Completing the square for a quartic potential on the line

(a) A particle on the line has H = −d²/dx² + V with V = x⁴/4 + |x|³/4 + 2|x| (ħ²/2m = 1). E₀ is its lowest energy among odd states. Bound E₀ from below by factorizing H, and from above by a trial state.
(b) As in (a), with V = x⁴/4 + 4|x|³ + 2|x|.
(c) As in (a), with V = x⁴/4 + 9|x|³ + 2|x|.

Bounds are rounded outwards (lower ones down, upper ones up). Gaps, and the percentages by which bounds miss, come from the rounded numbers as printed.

(a) Writing ψ = xf(|x|) makes f a radial function in 3 dimensions, with ∇²f = f″ + 2f′/x and weight x². Below, x stands for |x|.

For real W(x), integrating ‖f′ + Wf‖² by parts gives H = A†A + U, with A = d/dx + W and U = V + div W − W², where div W = W′ + 2W/x (it is enough to treat f that vanish near x = 0). As A†A ≥ 0, E₀ ≥ inf U, and a number lies under U if the difference can be written with no negative term.

With W = ax, U = x⁴/4 + x³/4 − a²x² + 2x + 3a, and inf U is largest near a = 1.51. For W = 3x/2,
  div W = 9/2 and W² = 9x²/4
  U = x⁴/4 + x³/4 − 9x²/4 + 2x + 9/2
  U − 9/2 = x⁴/4 + x³/4 − 9x²/4 + 2x = (1/4)x²(x − 3/2)² + x(x − 45/32)² + 23x/1024 ≥ 0
so E₀ ≥ 9/2 = 4.5.

Upper bound. The mean energy of any trial state is at least E₀. The state f = e^(−a²x²/2) has ⟨xⁿ⁺²⟩/⟨xⁿ⟩ = (n + 3)/(2a²) and ⟨x⟩ = 2/(√π·a), and kinetic energy 3a²/2. So ⟨H⟩ = 3a²/2 + 15/(16a⁴) + 1/(√π·a³) + 4/(√π·a), which has a minimum near a = 1.22, and a = 6/5 gives E₀ ≤ 54/25 + 3125/6912 + 125/(216√π) + 10/(3√π) < 4.8193.

So 4.5000 ≤ E₀ ≤ 4.8193, a gap of 6.6% of the height above the bottom of the well. Numerically (uncertified) E₀ ≈ 4.81244. On the same scale the lower bound misses it by 6.5%, and the upper by 0.14%. In the numerical state, ⟨A†A⟩ makes up 1% of E₀ − 9/2 and ⟨U − 9/2⟩ the other 99%.

(b) With W = ax, U = x⁴/4 + 4x³ − a²x² + 2x + 3a, and inf U is largest near a = 2.50. For W = 5x/2,
  div W = 15/2 and W² = 25x²/4
  U = x⁴/4 + 4x³ − 25x²/4 + 2x + 15/2
  U − 217/30 = x⁴/4 + 4x³ − 25x²/4 + 2x + 4/15 = (x − 4/5)²(x²/4 + 22x/5 + 9/100) + (27/50)(x − 28/45)² ≥ 0
so E₀ ≥ 217/30 > 7.233.

Upper bound. The state f = e^(−a²x²/2) has ⟨xⁿ⁺²⟩/⟨xⁿ⟩ = (n + 3)/(2a²) and ⟨x⟩ = 2/(√π·a), and kinetic energy 3a²/2. So ⟨H⟩ = 3a²/2 + 15/(16a⁴) + 16/(√π·a³) + 4/(√π·a), which has a minimum near a = 1.64, and a = 5/3 gives E₀ ≤ 25/6 + 243/2000 + 432/(125√π) + 12/(5√π) < 7.593.

So 7.233 ≤ E₀ ≤ 7.593, a gap of 4.8% of the height above the bottom of the well. Numerically (uncertified) E₀ ≈ 7.5750. On the same scale the lower bound misses it by 4.5%, and the upper by 0.24%. In the numerical state, ⟨A†A⟩ makes up 8% of E₀ − 217/30 and ⟨U − 217/30⟩ the other 92%.

(c) With W = ax, U = x⁴/4 + 9x³ − a²x² + 2x + 3a, and inf U is largest near a = 3.29. For W = 13x/4,
  div W = 39/4 and W² = 169x²/16
  U = x⁴/4 + 9x³ − 169x²/16 + 2x + 39/4
  U − 653/72 = x⁴/4 + 9x³ − 169x²/16 + 2x + 49/72 = (x − 2/3)²(x²/4 + 28x/3 + 209/144) + (23/72)(x − 1/3)² ≥ 0
so E₀ ≥ 653/72 > 9.069.

With W = bx² + ax, U = (1/4 − b²)x⁴ + (9 − 2ab)x³ − a²x² + (4b + 2)x + 3a, and inf U is largest near a = 3.12 and b = 0.431. For W = x²/2 + 25x/8,
  div W = 2x + 75/8 and W² = x⁴/4 + 25x³/8 + 625x²/64
  U = 47x³/8 − 625x²/64 + 4x + 75/8
  U − 149/16 = 47x³/8 − 625x²/64 + 4x + 1/16 = (47/8)x(x − 5/6)² + (5/192)(x − 23/15)² + 11/8640 ≥ 0
so E₀ ≥ 149/16 > 9.312.

Upper bound. The state f = e^(−a²x²/2) has ⟨xⁿ⁺²⟩/⟨xⁿ⟩ = (n + 3)/(2a²) and ⟨x⟩ = 2/(√π·a), and kinetic energy 3a²/2. So ⟨H⟩ = 3a²/2 + 15/(16a⁴) + 36/(√π·a³) + 4/(√π·a), which has a minimum near a = 1.88, and a = 15/8 gives E₀ ≤ 675/128 + 256/3375 + 2048/(375√π) + 32/(15√π) < 9.635.

So 9.312 ≤ E₀ ≤ 9.635, a gap of 3.4% of the height above the bottom of the well. Numerically (uncertified) E₀ ≈ 9.6148. On the same scale the lower bounds 9.069 and 9.312 miss it by 5.7% and 3.1%, and the upper by 0.21%. In the numerical state, and for the last W, ⟨A†A⟩ makes up 1% of E₀ − 149/16 and ⟨U − 149/16⟩ the other 99%.